Heisenberg triangular-lattice fragment of five spins with a mode that stretches two bonds

With Pauli matrices X, Y, Z, and no cut-off on the quanta, whose energy is the unit,
H = h + a†a + gV(a + a†), g = 0.3,
h = 0.5(X₁X₂ + Y₁Y₂ + Z₁Z₂ + X₂X₃ + Y₂Y₃ + Z₂Z₃ + X₂X₅ + Y₂Y₅ + Z₂Z₅ + X₃X₄ + Y₃Y₄ + Z₃Z₄ + X₃X₅ + Y₃Y₅ + Z₃Z₅),
V = X₁X₂ + Y₁Y₂ + Z₁Z₂ + X₃X₅ + Y₃Y₅ + Z₃Z₅.
Enclose the lowest energy E.

Bounds are rounded outwards (lower ones down, upper ones up). Gaps come from the printed numbers.

h has the lowest level −3.736. With |A|² = A†A, dropping |a + gV|² leaves h − 0.09V² ≥ −6.443, where
V² = 6 − 2(X₁X₂ + Y₁Y₂ + Z₁Z₂ + X₃X₅ + Y₃Y₅ + Z₃Z₅) + 2(X₁X₂X₃X₅ + X₁X₂Y₃Y₅ + X₁X₂Z₃Z₅ + Y₁Y₂X₃X₅ + Y₁Y₂Y₃Y₅ + Y₁Y₂Z₃Z₅ + Z₁Z₂X₃X₅ + Z₁Z₂Y₃Y₅ + Z₁Z₂Z₃Z₅).
The bound ignores the commutators
C = [h, V] = i(X₁Y₂Z₃ − X₁Z₂Y₃ − Y₁X₂Z₃ + Y₁Z₂X₃ + Z₁X₂Y₃ − Z₁Y₂X₃ + X₁Y₂Z₅ − X₁Z₂Y₅ − Y₁X₂Z₅ + Y₁Z₂X₅ + Z₁X₂Y₅ − Z₁Y₂X₅ + X₃Y₄Z₅ − X₃Z₄Y₅ − Y₃X₄Z₅ + Y₃Z₄X₅ + Z₃X₄Y₅ − Z₃Y₄X₅),
D = [V, C] = 4(X₁X₃ + Y₁Y₃ + Z₁Z₃ + X₁X₅ + Y₁Y₅ + Z₁Z₅ − X₂X₃ − Y₂Y₃ − Z₂Z₃ − X₂X₅ − Y₂Y₅ − Z₂Z₅ − X₃X₄ − Y₃Y₄ − Z₃Z₄ + X₄X₅ + Y₄Y₅ + Z₄Z₅),
C†C = 18 − 4(X₁X₂ + Y₁Y₂ + Z₁Z₂) − 2(X₁X₃ + Y₁Y₃ + Z₁Z₃ + X₁X₅ + Y₁Y₅ + Z₁Z₅ + X₂X₃ + Y₂Y₃ + Z₂Z₃ + X₂X₅ + Y₂Y₅ + Z₂Z₅ + X₃X₄ + Y₃Y₄ + Z₃Z₄ − X₃X₅ − Y₃Y₅ − Z₃Z₅ + X₄X₅ + Y₄Y₅ + Z₄Z₅) + 2(X₁Y₂X₃Y₄ − X₁Y₂Y₃X₄ + X₁Z₂X₃Z₄ − X₁Z₂Z₃X₄ − Y₁X₂X₃Y₄ + Y₁X₂Y₃X₄ + Y₁Z₂Y₃Z₄ − Y₁Z₂Z₃Y₄ − Z₁X₂X₃Z₄ + Z₁X₂Z₃X₄ − Z₁Y₂Y₃Z₄ + Z₁Y₂Z₃Y₄ − X₁Y₂X₃Y₅ − X₁Y₂Y₃X₅ − X₁Z₂X₃Z₅ − X₁Z₂Z₃X₅ − Y₁X₂X₃Y₅ − Y₁X₂Y₃X₅ − Y₁Z₂Y₃Z₅ − Y₁Z₂Z₃Y₅ − Z₁X₂X₃Z₅ − Z₁X₂Z₃X₅ − Z₁Y₂Y₃Z₅ − Z₁Y₂Z₃Y₅ + X₁Y₂X₄Y₅ − X₁Y₂Y₄X₅ + X₁Z₂X₄Z₅ − X₁Z₂Z₄X₅ − Y₁X₂X₄Y₅ + Y₁X₂Y₄X₅ + Y₁Z₂Y₄Z₅ − Y₁Z₂Z₄Y₅ − Z₁X₂X₄Z₅ + Z₁X₂Z₄X₅ − Z₁Y₂Y₄Z₅ + Z₁Y₂Z₄Y₅) − 4(X₁X₂X₃X₅ + Y₁Y₂Y₃Y₅ + Z₁Z₂Z₃Z₅).

Eigenstates have ⟨[H, Va]⟩ = ⟨(C − V)a − gV²⟩ = 0. Adding cg times this and its adjoint turns the square into |a + g(1 − c)V − gcC|², and leaves h − g²[(1 + c²)V² − c(1 − c)D + c²C†C]. Its lowest level, a lower bound on E for any c, is at least −6.433 at c = 0.02, −6.429 at 0.03, −6.425 at 0.05, −6.434 at 0.1 and −6.468 at 0.15 (near the best of eleven values tried, 20 ms in all). For c = 0.05 the operator is
h − 0.090225V² + 0.004275D − 0.000225C†C.

The adiabatic bound works with the coordinate q = (a + a†)/2 instead. The zero-point energy of an oscillator of frequency κ gives a†a ≥ (1 − κ²)q² − (1 − κ)/2, and what is left can be minimized at each q. The lowest level of h + 0.6qV is concave in q, so it lies above its chords, and its slope is at most 3.6 in size. At q = −2.4, −2, …, 2.4 it is at least −4.635, −4.209, −3.81, −3.462, −3.219, −3.212, −3.737, −4.833, −6.142, −7.516, −8.917, −10.331, −11.752. With κ = 0.1 the worst piece is −3.261 − 3.535q + 0.99q² − 0.45, at q ≈ 1.785, so E ≥ −6.867. A finer and wider grid gives −6.865 at κ = 0.1, and a coherent state at q = 1.8 gives E ≤ −6.381.

Ritz gives −4.733 with 1 quantum, −5.375 with 2, −6.039 with 4, −6.371 with 8 and −6.3905768 with 16. From below, E ≥ x if every 32×32 pivot Fₙ = h + n − x − (n + 1)g²VFₙ₊₁⁻¹V is positive, where a completed square shows Fₙ ≥ n/2 for large n. With that and Ritz at 30 quanta, E is in [−6.3905774, −6.3905773] (0.1 s). Relative to the shift from h's level (≈ 2.65) the gaps are 2.0% (square), 1.3% (commutator) and 18% (adiabatic).

uncertified means | h | V² | D | C†C
lowest level at c = 0 | −3.36 | 34.23 | 6.74 | 11.54
at c = 0.05 | −3.34 | 34.49 | 6.20 | 11.59
Ritz state, with ⟨a†a⟩ ≈ 3.1 | −3.27 | 34.98 | 4.91 | 12.09

As g varies, with the lower bounds on the left:
g | square | commutator (c) | adiabatic (κ) | E | coherent state
0.075 | −3.857 | −3.848 (0.15) | −4.070 (0.65) | [−3.836, −3.835] | −3.820
0.15 | −4.282 | −4.260 (0.15) | −4.604 (0.3) | [−4.223, −4.222] | −4.192
0.225 | −5.130 | −5.107 (0.1) | −5.512 (0.15) | [−5.065, −5.064] | −5.047
0.3 | −6.443 | −6.425 (0.05) | −6.865 (0.1) | [−6.391, −6.390] | −6.381
0.45 | −10.392 | −10.383 (0.03) | −10.854 (0.05) | [−10.363, −10.362] | −10.360
0.6 | −16.021 | −16.015 (0.02) | −16.502 (0) | [−16.002, −16.001] | −15.992